Zero-point energy of ⁷⁵As³²S from local energies

The ²Π state of ⁷⁵As³²S, not rotating and with electron spin ignored, is modelled in cm⁻¹ on the whole line by

H = −1.926 d²/dx² + V, V = 41060y² − 100y³ + 800y⁴, y = 1 − e⁻ˣ < 1.

Here x = 1.6(r − 2.04) for a bond length r in Å, and the reduced mass 22.409 u gives the kinetic coefficient K = 1.926. V was fitted to CCSD(T)/def2-TZVPP energies from 1.84 to 2.30 Å (rms error 3 cm⁻¹ about its unrounded minimum) and made to keep a single well outside that range; the rounded numbers define H.

Enclose the lowest eigenvalue E₀, and test the spectroscopic formulas for ⁷⁵As³²S against it. All claims are about this model, not about experiment.

Bounds, including any figure marked "at least", are rounded outwards (lower ones down, upper ones up). Slacks and percentages come from the printed numbers.

Expanding, V = 41060(x² − 1.002x³ + 0.6065x⁴ + …). Perturbation theory then gives levels Y₀₀ + ωₑ(v + ½) − ωₑxₑ(v + ½)², with ωₑ = 2√(1.926·41060) = 562.4288755, ωₑxₑ = 1.8767691 and Dunham's constant Y₀₀ = 0.0146559.

A Morse curve D(y − η)² has levels (2v + 1)√(KD)(1 − η) − K(v + ½)². With D = 41062 and η = 4×10⁻⁶, V minus that curve is about −6.57×10⁻⁷ + 0.3285y − 2y² − 100y³ + 800y⁴, which is at least −0.009 (lowest at y = −0.034). So

E₀ ≥ √(1.926·41062)·0.999996 − 1.926/4 − 0.009 ≥ 280.729.

For A = d/dx + W(y), H = K A†A + U with U = V − KW² + K(1 − y)dW/dy, so E₀ ≥ min U. A linear W repeats the Morse comparison. A term wy² in W would cancel the −100y³ at w ≈ −0.178, and keeps U bounded below for |w| < √(800/1.926) = 20.4. Take

W = −0.50122 + 146.02y − 0.18y²,
U ≈ 280.7507 − 0.007148y − 5.519y² + 1.244y³ + 799.9y⁴.

U has minima 280.7413 at y = −0.059 and 280.7410 at y = 0.058, so E₀ ≥ 280.740. That removes 36% of the Morse bound's slack. It is still 0.020 under the best upper bound below, 280.7598298. In an uncertified grid solution the discarded K⟨A†A⟩ accounts for under 10⁻⁵ cm⁻¹, and the rest is the mean of U above the bound.

From above, take φ = exp(−145.5x − 146e⁻ˣ). Integrating by parts, 292⟨yⁿ⁺¹⟩ = (1 − n)⟨yⁿ⟩ + n⟨yⁿ⁻¹⟩, so ⟨y⟩ = 0.003425, ⟨y²⟩ = 0.003424657534, ⟨y³⟩ = 1.1728×10⁻⁵ and ⟨y⁴⟩ = 3.51045×10⁻⁵. The kinetic energy is 1.926·145.5/2, and

E₀ ≤ ⟨H⟩ ≈ 140.1165000 + 140.6164384 − 0.0011728 + 0.0280836, at most 280.759850.

The local energy Hφ/φ ≈ 280.714 + 5.384y² − 100y³ + 800y⁴ has variance σ² = 0.022183. Also V ≥ 41000y², which puts E₁ above 838.6. Temple's inequality, E₀ ≥ ⟨H⟩ − σ²/(E₁ − ⟨H⟩), then lowers ⟨H⟩ by 0.022183/(838.6 − 280.759850) ≈ 0.0000398, to E₀ ≥ 280.759809.

Now multiply φ by a polynomial F(y). Any positive ψ gives Barta's bound E₀ ≥ min Hψ/ψ, which is the factorization with W = −ψ′/ψ; a linear program chooses F for it. Temple's bound uses the F of lowest energy (Ritz's). Each slack is the distance below 280.7598298, relative to the anharmonic shift |E₀ − ωₑ/2| = 0.455.

degree ≤ | Barta | slack | Temple | slack | Ritz (upper) | time
0 | 280.714 | 10% | 280.759809 | 0.0046% | 280.759850 | 100 ms
2 | none better | – | 280.7598237 | 0.0013% | 280.7598319 | 300 ms
4 | 280.742 | 3.9% | 280.7598296 | 4.4×10⁻⁵% | 280.7598298 | 500 ms
6 | 280.75966 | 0.037% | 280.7598297 | 2.2×10⁻⁵% | 280.7598298 | 800 ms
8 | 280.7598278 | 0.00044% | 280.7598297 | 2.2×10⁻⁵% | 280.7598298 | 1.4 s

Barta's certificate for degree ≤ 4 is F = 1 + 0.00126y − 0.009y² + 0.057y³ + 0.011y⁴. Its local energy dips to 280.7427 at y = −0.057 and 280.7426 at y = 0.053, while φ has an rms width of 0.058 in y. Sturm's theorem shows that neither F nor (H − 280.742)(Fφ)/φ has a root with y ≤ 1.

Barta's bound passes Temple's for φ alone at degree 8. For ⁷⁵As³²S the best enclosure is 280.7598297 ≤ E₀ ≤ 280.7598298 cm⁻¹. Hence ωₑ/2 = 281.214 is too high by at least 0.45, ωₑ/2 − ωₑxₑ/4 = 280.7452 is too low by at least 0.014 and ωₑ/2 − ωₑxₑ/4 + Y₀₀ = 280.7599014 is too high by at least 7.1×10⁻⁵.

Gaps and ratios use the printed bounds unless stated. Intermediate decimals and uncertified values are each rounded from full precision. The final lower bound is the table's at degree 6, and the worked certificates are lower rungs.